Sum-rule bounds on the polarizability of GaBr

GaBr has a bond of 2.40 Å, with z pointing from Ga to Br. Ĥ is the Coulomb Hamiltonian of 8 electrons (58 more are frozen) in 8 orbitals: 14σ² 7π⁴ 15σ² of Hartree–Fock (RHF) in aug-cc-pVDZ, and the 4 virtual combinations spanning their coupled response to an electric field along z. Its rounded integrals define a finite-basis problem, not the continuum one. Energies are in Eh, with totals counted from E(RHF) = −4495.682 Eh. The Fock levels are 14σ −0.520 (52% on Ga), 7π −0.405 (96% on Br), 15σ −0.347 (65% on Ga), v₁ 0.103, v₂ 0.125 and v₃ 0.304. Percentages are uncertified weights of orbitals on atoms and, below, of vectors in excitations i → a of the RHF determinant (only the largest are listed).

ψ is the lowest of 492 ¹A₁ states (in C₂v). An excited state n, at ω above it, has strength s = |⟨n|Z|ψ⟩|², where Z sums the electrons' coordinates. Bound α_zz = 2Σs/ω in atomic units, from the sums m_k = Σsωᵏ, which are expectation values in ψ, and a sharp floor under ω. Bounds are rounded outwards. Widths are taken from the printed bounds; other table entries, intermediate steps and diagnostics use unrounded values.

Z takes ψ into 491 excited ¹A₁ states, as 60% 15σ → v₁ and 29% 7π → v₂. The lowest (94% 15σ → v₁) has ω ≥ Δ = 0.269. Both ψ and Δ come from an untimed diagonalization, and are then verified. The sums are m₀ = 12.2479, m₁ = 4.08502, m₂ = 1.48813 and m₃ = 0.624166. Putting every ω at Δ gives Unsöld's α_zz ≤ 2m₀/Δ = 24.496/0.269 ≈ 91.1. The mean is a₁ = m₁/m₀ = 0.33353, so by convexity α_zz ≥ 24.496/0.33353 ≈ 73.4. With the variance b₁² = m₂/m₀ − a₁² ≈ 0.01026, the worst case is a 2×2 matrix with elements a₁, b₁ and a* that has one level at Δ. That needs a* = 0.269 + 0.01026/(0.33353 − 0.269) ≈ 0.4280, so α_zz ≤ 24.496/(0.33353 − 0.01026/0.4280) ≈ 79.2. From m₃ the true element is a₂ ≈ 0.6837, and 24.496/(0.33353 − 0.01026/0.6837) ≈ 76.9 is a lower bound again. In general the sums through m_2k fix k Lanczos steps, and α_zz = 2m₀/(a₁ − b₁²/(a₂ − b₂²/…)). As the derivatives of 1/ω alternate in sign, this is too low when cut off after a_k (Gauss), and too high when closed by the a* that puts a pole at Δ (Radau):
k | a_k | b_k | a* | α_zz ≥ | ≤ | width/middle
1 | 0.3335 | 0.1013 | 0.4280 | 73.4 | 79.2 | 7.6%
2 | 0.6837 | 0.3514 | 0.7520 | 76.9 | 78.1 | 1.5%
3 | 1.077 | 0.3976 | 0.7558 | 77.64 | 77.88 | 0.31%
4 | 1.244 | 0.6008 | 1.008 | 77.765 | 77.829 | 0.082%
5 | 1.712 | 0.7828 | 1.139 | 77.796 | 77.816 | 0.026%

The 5 steps take 2 ms. At k = 2, Gauss puts the rounded strengths 11.42 at 0.306 and 0.82 at 0.711, and Radau 7.56 at 0.269, 4.59 at 0.423 and 0.10 at 1.077. The uncertified spectrum's main lines are 6.14 at 0.270 (94% 15σ → v₁), 3.70 at 0.333 (81% 7π → v₂) and 1.78 at 0.465 (61% 15σ → v₃). Radau's pole at Δ gives 72% of its bound, and the real level 59% of α_zz. The upper side has 22% of the unrounded slack. The oscillator strengths sum to 2m₁ = 8.17, against 8 active electrons.

For comparison, coupled Hartree–Fock with all electrons and all of aug-cc-pVDZ gives α_zz = 75.6 (uncertified). At a frequency ν < 0.269, 2/ω becomes 1/(ω − ν) + 1/(ω + ν). At k = 5, the ν² coefficient of α_zz lies in [870.9, 874.9], and α_zz(ν) in:
ν | k = 1 | k = 2 | k = 5
0.081 | [78.0, 86.0] | [82.5, 84.5] | [84.003, 84.060]
0.16 | [95.3, 116.3] | [105.0, 112.5] | [110.24, 110.75]
0.24 | [152, 337] | [195, 308] | [257, 285]

Changing Ga–Br from 2.40 Å, with new orbitals:
Ga–Br | Δ | m₀ | a₁ | b₁ | α_zz at k = 1 | at k = 5
2.80 Å | 0.239 | 12.96 | 0.2964 | 0.106 | [87.4, 95.8] | [93.337, 93.376]
3.20 Å | 0.190 | 13.34 | 0.2631 | 0.121 | [101, 119] | [113.46, 113.58]
3.80 Å | 0.127 | 13.48 | 0.2250 | 0.144 | [119, 165] | [153.75, 154.07]

So α_zz rises at each step from 2.40 Å to 3.80 Å.